Six-state clock model on the triangular lattice, with J₁ and J₃

The infinite triangular lattice consists of the integer points (x, y), with metric R² = x² + xy + y². Each site has an angle φ that is a multiple of 60°, and H = Σ 2J cos(φᵢ − φⱼ), counting each pair once, with couplings labelled by symmetry class.

class | R² | example | pairs per site
1 | 1 | (0,0) to (1,0) | 3
3 | 4 | (0,0) to (2,0) | 3

Bound the ground-state energy per site, E₀, for (J₁, J₃) = (−1, 1), (1, 1) and (2, −1).

With spatial averages C = ⟨2cos(φᵢ − φⱼ)⟩, the energy per site is E = 3J₁C₁ + 3J₃C₃. An inequality that holds in every state of a small cluster can be averaged over all the cluster's symmetry images. That makes it a linear constraint on these moments in any configuration, periodic or not. Below, a, b, c, … are the values on a cluster's sites, in order, and brackets give the classes of their pairs. Each step adds a constraint that the last optimum violates, and minimizes E again. The steps were picked from a wider search, with the final certificate known.

For (−1, 1), E = −3C₁ + 3C₃. Term by term, E ≥ −12 at the moments (C₁, C₃) = (2, −2).
On the straight row a (0,0), b (1,0), c (2,0) [ab, bc in class 1; ac in 3], with [ab] for 2cos(a − b), −3[ab] + 2[ac] − 3[bc] ≥ −8 in all 6³ states, so L₁ = 4 − 3C₁ + C₃ ≥ 0. It was −4 at the last optimum; now linear programming gives E ≥ −8 at (2/3, −2).
On the equilateral triangle a (0,0), b (2,0), c (0,2) [all pairs in class 3], [ab] + [ac] + [bc] ≥ −3 in all 6³ states, so L₂ = 1 + C₃ ≥ 0. It was −1; now E ≥ −6 at (1, −1).
On a (0,0), b (1,0), c (2,0), d (0,1), e (0,2), add these lines, whose means follow the arrows:
  −8[bd] − 10([ab] + [ad]) − 13([bc] + [de]) → −54C₁
  17([ac] + [ae]) + 8[ce] → 42C₃
Over 6⁵ states the least sum is −80, so L₃ = 40 − 27C₁ + 21C₃ ≥ 0. It was −8; now E ≥ −46/9 at (19/27, −1).
On a (0,0), b (1,0), c (2,0), d (0,1), e (1,1), f (0,2), add:
  −([bd] + [be] + [de]) − 2([ab] + [ad] + [bc] + [ce] + [df] + [ef]) → −15C₁
  5([ac] + [af] + [cf]) → 15C₃
Over 6⁶ states the least sum is −24, so L₄ = 8 − 5C₁ + 5C₃ ≥ 0. It was −14/27; now E ≥ −24/5 at (16/15, −8/15).
The certificate is E + 24/5 = (3/5)L₄, in which no term is negative. From above, a search of periodic cells suggests φ = 300° where x − y ≡ 0 mod 8; φ = 180° for 5; φ = 120° for 4; φ = 0° for 1; φ = 240° for 6, 7; otherwise φ = 60° (8-site cell). Per cell 2cos(φᵢ − φⱼ) sums to 20 over 24 and −16 over 24 pairs, and the moments are (5/6, −2/3), so −24/5 ≤ E₀ ≤ −9/2. The gap, (3/5)·(1/2) = 3/10, comes from L₄ = 1/2. The search did not close it.
Relative to the ordering energy (a uniformly random configuration’s energy minus this one’s), 9/2, the gap went 167%, 78%, 33%, 14%, 6.7%, and dropping one constraint widens it to 14% (L₄). The simpler choice of φ = 300° where y ≡ 0 mod 6; φ = 240° for 1; φ = 180° for 2; φ = 120° for 3; φ = 60° for 4; otherwise φ = 0° (6-site cell) has moments (4/3, 0), so the certificate's nonzero term is L₄ = 4/3, and it lies (3/5)·(4/3) = 4/5 above the lower bound.

For (1, 1), E = 3C₁ + 3C₃. With L₁ to L₄, E ≥ −9 at (−2, −1).
On (0,0), (1,0), (0,1) [all pairs in class 1], [ab] + [ac] + [bc] ≥ −3 in all 6³ states, so L₅ = 1 + C₁ ≥ 0. It was −1; now E ≥ −6 at (−1, −1).
The certificate is E + 6 = 3L₂ + 3L₅. Take φ = 300° where x − y ≡ 0 mod 3; φ = 180° for 1; otherwise φ = 60° (3-site √3×√3 cell). Per cell 2cos(φᵢ − φⱼ) sums to −9 over 9 and −9 over 9 pairs, which matches the optimum, so E₀ = −6.
Relative to the ordering energy, 6, the gap went 50%, 0, and dropping one constraint reopens it to 50% (L₂) or 50% (L₅). For general couplings the multipliers are 3J₃ on L₂ and 3J₁ on L₅. Varying J₃ alone, the proof holds for J₃ ≥ 0.

For (2, −1), E = 6C₁ − 3C₃. With L₁ to L₅, E ≥ −12 at (−1, 2).
On a (1,−1), b (0,0), c (1,0), d (2,0), e (0,1), add:
  13[bc] + 9([ab] + [ac] + [be] + [ce]) − 4[cd] → 45C₁
  −5[bd] → −5C₃
  6[ae] − 3([ad] + [de]) → 0, in a further class 2, with R² = 3
Over 6⁵ states the least sum is −40, so L₆ = 8 + 9C₁ − C₃ ≥ 0. It was −3; now E ≥ −10 at (−2/3, 2).
The certificate is E + 10 = (2/3)L₆ + (7/3)(2 − C₃). Take φ = 240° where y ≡ 0 mod 2; otherwise φ = 60° (2-site cell). Per cell 2cos(φᵢ − φⱼ) sums to −4 over 6 and 12 over 6 pairs, which matches the optimum, so E₀ = −10.
Relative to the ordering energy, 10, the gap went 20%, 0, and dropping one constraint reopens it to 20% (L₆). As C₁ = −2/3 + (1/9)L₆ − (1/9)(2 − C₃), any configuration within ε of E₀ has −2/3 − (1/21)ε ≤ C₁ ≤ −2/3 + (1/6)ε.

The searches whose results were kept took 0.2 s.